Squares of differential operators for a position-dependent mass

(a) On the line, with p = −i d/dx, let H = px²p + p² + 3x⁴ + 6x². Enclose E₀, the infimum of ⟨H⟩.
(b) As in (a), with H = 2px²p + p² + 3x⁴ + 6x².
(c) As in (a), with H = 3px²p + p² + 3x⁴ + 6x².

Bounds are rounded outwards (lower ones down, upper ones up). Gaps and percentages come from the rounded numbers as printed.

(a) H is real, so take ψ real. Products are reduced by parts: ∫fψψ′ = −½∫f′ψ².

The squares
  3‖x²ψ − (2/9)ψ‖² = ⟨3x⁴ − (4/3)x² + 4/27⟩
  ‖xψ′‖² = ⟨px²p⟩
  ‖ψ′ + (8/3)xψ‖² = ⟨p² + (64/9)x² − 8/3⟩
  (2/9)‖xψ‖² = ⟨(2/9)x²⟩
add up to ⟨H − 68/27⟩, so E₀ ≥ 68/27 > 2.518.

Mixing xψ′ into the squares does better:
  3‖x²ψ + (5/9)xψ′ + (1/9)ψ‖² = ⟨(25/27)px²p + 3x⁴ − (13/3)x² − 4/27⟩
  (2/27)‖xψ′ + (7/8)ψ‖² = ⟨(2/27)px²p − 7/864⟩
  ‖ψ′ + (19/6)xψ‖² = ⟨p² + (361/36)x² − 19/6⟩
  (11/36)‖xψ‖² = ⟨(11/36)x²⟩
These add up to ⟨H − 319/96⟩, so E₀ ≥ 319/96 > 3.322.

The state e^(−3x²/2) has ⟨px²p⟩ = 3/4, ⟨p²⟩ = 3/2, ⟨x⁴⟩ = 1/12 and ⟨x²⟩ = 1/6, so E₀ ≤ 3/4 + 3/2 + 1/4 + 1 = 7/2 = 3.5.

So 3.322 ≤ E₀ ≤ 3.500, a gap of 6.0% of the height above the least value of H's Weyl symbol (2.98). Numerically (uncertified) E₀ ≈ 3.4825. On the same scale the lower bounds 2.518 and 3.322 miss it by 32% and 5.4%, and the upper by 0.59%.

(b) The squares
  3‖x²ψ − (2/9)ψ‖² = ⟨3x⁴ − (4/3)x² + 4/27⟩
  2‖xψ′‖² = ⟨2px²p⟩
  ‖ψ′ + (8/3)xψ‖² = ⟨p² + (64/9)x² − 8/3⟩
  (2/9)‖xψ‖² = ⟨(2/9)x²⟩
add up to ⟨H − 68/27⟩, so E₀ ≥ 68/27 > 2.51.

Mixing xψ′ into the squares does better:
  3‖x²ψ + (19/24)xψ′ + (1/4)ψ‖² = ⟨(361/192)px²p + 3x⁴ − (45/8)x² − 13/32⟩
  (23/192)‖xψ′ + (6/23)ψ‖² = ⟨(23/192)px²p − 17/736⟩
  ‖ψ′ + (27/8)xψ‖² = ⟨p² + (729/64)x² − 27/8⟩
  (15/64)‖xψ‖² = ⟨(15/64)x²⟩
These add up to ⟨H − 175/46⟩, so E₀ ≥ 175/46 > 3.80.

The state e^(−3x²/2) has ⟨px²p⟩ = 3/4, ⟨p²⟩ = 3/2, ⟨x⁴⟩ = 1/12 and ⟨x²⟩ = 1/6, so E₀ ≤ 3/2 + 3/2 + 1/4 + 1 = 17/4 = 4.25.

So 3.80 ≤ E₀ ≤ 4.25, a gap of 14% of the height above the least value of H's Weyl symbol (3.16). Numerically (uncertified) E₀ ≈ 4.160. On the same scale the lower bounds 2.51 and 3.80 miss it by 52% and 11%, and the upper by 2.8%.

(c) The squares
  3‖x²ψ − (2/9)ψ‖² = ⟨3x⁴ − (4/3)x² + 4/27⟩
  3‖xψ′‖² = ⟨3px²p⟩
  ‖ψ′ + (8/3)xψ‖² = ⟨p² + (64/9)x² − 8/3⟩
  (2/9)‖xψ‖² = ⟨(2/9)x²⟩
add up to ⟨H − 68/27⟩, so E₀ ≥ 68/27 > 2.51.

Mixing xψ′ into the squares does better:
  3‖x²ψ + xψ′ + (5/12)ψ‖² = ⟨3px²p + 3x⁴ − (13/2)x² − 35/48⟩
  ‖ψ′ + (7/2)xψ‖² = ⟨p² + (49/4)x² − 7/2⟩
  (1/4)‖xψ‖² = ⟨(1/4)x²⟩
These add up to ⟨H − 203/48⟩, so E₀ ≥ 203/48 > 4.22.

The state e^(−3x²/2) has ⟨px²p⟩ = 3/4, ⟨p²⟩ = 3/2, ⟨x⁴⟩ = 1/12 and ⟨x²⟩ = 1/6, so E₀ ≤ 9/4 + 3/2 + 1/4 + 1 = 5.

So 4.22 ≤ E₀ ≤ 5.00, a gap of 24% of the height above the least value of H's Weyl symbol (3.30). Numerically (uncertified) E₀ ≈ 4.801. On the same scale the lower bounds 2.51 and 4.22 miss it by 69% and 18%, and the upper by 6.0%.